Casimir bounds for Mn₄Ni₂ as a singly bridged pair of triangles

Sites 1, 2 are Ni²⁺ (s = 1); sites 3, 4, 5, 6 are Mn²⁺ (s = 5/2). H = Σ J Sᵢ·Sⱼ over 7 bonds (model values, cm⁻¹):
J = 20 on 1–2
J = 6 on 4–5, 4–6, 5–6
J = 3 on 3–4
J = 2 on 1–3, 2–3
Bound E₀, the lowest of its 11,664 energies, by splitting H into solvable pieces.

Bounds are rounded outwards (lower ones down, upper ones up). Gaps, the slack and its shares come from the printed numbers.

If H is a sum of pieces, E₀ is at least the sum of their lowest eigenvalues. S(A) sums the spins on the sites A, so S(A)² = Σ s(s+1) + 2Σ Sᵢ·Sⱼ. Two such spins of sizes a and b, coupled to c (written a ⊗ b → c), have S(A)·S(B) = [c(c+1) − a(a+1) − b(b+1)]/2. Images are under the 4 symmetries generated by (5 6) and (1 2).

Minimizing each bond, E₀ ≥ −20×1×(1 + 1) − 2×2×1×(5/2 + 1) − 3×(5/2)×(5/2 + 1) − 3×6×(5/2)×(5/2 + 1) = −237.75. That would need S₄·S(3,5,6) = −3×8.75 = −26.25, below its minimum −21.25.

A star is a site with some of its neighbours. A linear program shares the couplings among stars:
  3 S₄·S(3,5,6) ≥ −3×(5/2)×(15/2 + 1) = −63.75
  2 S₁·S(2,3) ≥ −2×1×(7/2 + 1) = −9; likewise S₂·S(1,3)
  3 S₅·S(4,6) ≥ −3×(5/2)×(5 + 1) = −45; likewise S₆·S(4,5)
  16 S₁·S₂ ≥ −16×1×(1 + 1) = −32
Pairs in several pieces get their full J: 16 + 2×2 = 20 on 1–2; 2×3 = 6 on 4–5, 5–6 (and pairs equivalent by symmetry). So E₀ ≥ −63.75 − 2×9 − 2×45 − 32 = −203.75. No weights do better: ⟨Sᵢ·Sⱼ⟩ = −2 on 1–2; −2.5 on 1–3, 2–3; −8.75 on 3–4, 5–6; −6.25 on 4–5, 4–6 obeys all such inequalities at this energy. But it makes S(4,5,6)² = 26.25 + 2×(−2×6.25 − 8.75) = −16.25, below its minimum 0.75.

Adding triangles:
  S(1,2,3)² ≥ (1/2)×(3/2) = 0.75
  3 S(4,5,6)² ≥ 3×(1/2)×(3/2) = 2.25
  18 S₁·S₂ ≥ −18×1×(1 + 1) = −36
  3 S₃·S₄ ≥ −3×(5/2)×(5/2 + 1) = −26.25
Pairs in several pieces get their full J: 18 + 2 = 20 on 1–2. Subtract the squares' s(s+1) terms, 2×2 + 10×8.75 = 91.5. So E₀ ≥ 0.75 + 2.25 − 36 − 26.25 − 91.5 = −150.75.

S(A)², S(B)² and S(A)·S(B) commute, so mixed pieces are solvable too, bonded or not:
  3 S₄·S(3,5,6) + 0.7 S(3,5,6)² is least at 5/2 ⊗ 9/2 → 2: 3×(−13.75) + 0.7×24.75 = −23.925
  2 S₃·S(1,2) + 10 S(1,2)² is least at 5/2 ⊗ 0 → 5/2: 2×0 + 10×0 = 0
  −1.4 S₃·S(5,6) + 0.8 S(5,6)² is least at 5/2 ⊗ 2 → 9/2: −1.4×5 + 0.8×6 = −2.2
  1.5 S(4,5,6)² ≥ 1.5×(1/2)×(3/2) = 1.125
Pairs in several pieces get their full J: 1.4 − 1.4 = 0 on 3–5; 2×3 = 6 on 4–5; 3 + 1.6 + 1.4 = 6 on 5–6. Subtract the squares' s(s+1) terms, 8.2×8.75 + 20×2 = 111.75. So E₀ ≥ −23.925 − 2.2 + 1.125 − 111.75 = −136.75.

Any state's mean energy bounds E₀ from above. A collinear state with 2, 4 down frustrates 1–3, 5–6 and gives −2×37.5 − 20 − 18.75 − 5 + 5 + 37.5 = −76.25. In a coupled state Sᵢ acts as gᵢS(A) (projection theorem), with g = 1 at first. Joining A to B adds the energy K times the product S(A)·S(B), where K = Σ J gᵢgⱼ over the bonds between them:
  S₁ with S₂, 1 ⊗ 1 → 0: product (0 − 2 − 2)/2 = −2, K = 20, energy −40.
  S₅ with S₆, 5/2 ⊗ 5/2 → 2: product (6 − 8.75 − 8.75)/2 = −5.75, K = 6, energy −34.5; g scales by 1/2 and 1/2.
  S₃ with S(5,6), 5/2 ⊗ 2 → 9/2: product (24.75 − 8.75 − 6)/2 = 5, K = 0, energy 0; g scales by (8.75 + 5)/24.75 = 5/9 and 4/9.
  S(3,5,6) with S₄, 9/2 ⊗ 5/2 → 2: product (6 − 24.75 − 8.75)/2 = −13.75, K = 3×(5/9) + 2×6×(2/9) = 13/3, energy −715/12.
So E₀ ≤ −40 − 34.5 − 715/12 = −1609/12, with S = 2 carried by S(3,4,5,6).

method | certified E₀ | relative gap to −134.78
7 bonds | ≥ −237.75 | 76%
+ 12 stars | ≥ −203.75 | 51%
+ 2 triangles | ≥ −150.75 | 12%
4 pieces as above | ≥ −136.75 | 1.5%
SDP, ⟨O†O⟩ ≥ 0 for O linear in the spins (8 moments, <0.1 s) | ≥ −145.88 | 8.2%
SDP, O quadratic (57 moments, <0.1 s) | ≥ −134.97 | 0.14%
collinear | ≤ −76.25 | 43%
coupled | ≤ −134.08 | 0.52%
diagonalization (blocks ≤ 198, <0.1 s) | −134.79 to −134.78 | 0

Uncertified ⟨Sᵢ·Sⱼ⟩, averaged over images, in the ground state (coupled state in brackets): −2.00 (−2.00) on 1–2, 0.00 (0.00) on 1–3, −7.08 (−7.64) on 3–4, −3.25 (−3.06) on 4–5, −5.75 (−5.75) on 5–6. The last split's slack, −134.78 + 136.75 = 1.97, divides among its pieces by how far their means in that state (from unrounded correlations) exceed their minima:
piece | mean | minimum | share with images
1.5 S(4,5,6)² | 2.6 | 1.125 | 75%
3 S₄·S(3,5,6) + 0.7 S(3,5,6)² | −23.66 | −23.925 | 13%
−1.4 S₃·S(5,6) + 0.8 S(5,6)² | −1.97 | −2.2 | 12%
2 S₃·S(1,2) + 10 S(1,2)² | 0 | 0 | 0%

Diagonalization finds S = 2 for the ground state. It puts other total spins, led by 3, above −132.68, so at least 2.1 cm⁻¹ higher.